Barta's bound for the Heisenberg model on a 9-site fragment of the simple cubic lattice

For 9 spins 1/2, H = Σ Sᵢ·Sⱼ over 11 bonds: 1–3, 1–6, 2–3, 2–7, 3–4, 3–8, 4–9, 5–6, 6–8, 7–8, 8–9. Bound the lowest energy E with total Sᶻ = 1/2, and the step from E to the lowest energy with Sᶻ = 3/2.

Bounds are rounded outwards (lower ones down, upper ones up) unless marked “about”. Errors and the step's range come from the printed bounds.

Rotating the sublattice {3,6,7,9} by π about z (Marshall) makes every exchange element −1/2, so E ≥ min Hψ/ψ for any ψ > 0 on the 126 configurations with 4 spins down. By Lieb–Mattis the ground state has spin (5 − 4)/2 = 1/2, so E is its energy. If a counts antiparallel bonds, ψ = 1 has Hψ/ψ = 2.75 − a. As a is at most 11 and averages 11×2×4×5/(9×8) = 55/9, −8.25 ≤ E ≤ −3.361.

Take ψ = tᵃ with t = 1.3. Exchanging an antiparallel bond's spins adds −½t^(the change in a) to the diagonal energy. The worst configuration at each a:
a | configurations | down spins of the worst | Hψ/ψ
11 | 1 | {3,6,7,9} | −2.75 − ½(3t⁻² + t⁻³ + 5t⁻⁴ + t⁻⁵ + t⁻⁶) ≥ −4.979
10 | 1 | {1,2,4,8} | −2.25 − ½(t⁻¹ + 2t⁻² + t⁻³ + 5t⁻⁴ + t⁻⁶) ≥ −4.433
9 | 7 | {2,4,6,8} | −1.75 − ½(t + 1 + 7t⁻²) ≥ −4.972
8 | 5 | {1,3,7,9} | −1.25 − ½(t³ + 7t⁻²) ≥ −4.420
7 | 38 | {4,6,7,8} | −0.75 − ½(2t² + t + 3 + t⁻²) ≥ −4.886
6 | 30 | {1,3,4,7} | −0.25 − ½(t³ + 2t² + 2 + t⁻²) ≥ −4.335
5 | 24 | {6,7,8,9} | 0.25 − ½(t⁶ + 2t² + t + 1) ≥ −5.004
4 | 20 | {1,2,3,4} | 0.75 − ½(t⁶ + t³ + 2t²) ≥ −4.452
So E ≥ −5.004. Raising t worsens the row a = 5, and lowering it a = 11. Numerically, those values of a hold 3.5% and 24% of the true state's weight.

For comparison, H is the sum of the stars of 2, 3 and 4 bonds around {3,6,7,9}, with the minima −(2 + 2)/4, −(3 + 2)/4 and −(4 + 2)/4, so E ≥ −2×1 − 1.25 − 1.5 = −4.75.

The eigenvector certifies −4.44209 ≤ E ≤ −4.44208. Barta's and Rayleigh's bounds, each optimized, with parameters counted after symmetry and errors relative to that upper end:
  tᵃ (1 parameter): −4.986 (12%) and −4.211 (5.2%)
  a factor per bond and site (14 parameters): −4.630 (4.2%) and −4.400 (0.95%)
  + pairs at distance 2 (23 parameters): −4.542 (2.2%) and −4.4327 (0.21%)
  + all pairs (23 parameters): −4.542 (2.2%) and −4.4327 (0.21%)
Rayleigh's best t is about 1.428, and at its unrounded value Barta's bound is about −7.2.

With 3 spins down, such functions give [−3.723, −3.5985]. So by them alone the step lies between −3.723 + 4.4327 = 0.7097 and −3.5985 + 4.542 = 0.9435. That sector's eigenvector certifies [−3.60545, −3.60544], and the two eigenvectors narrow the difference to [0.83663, 0.83665].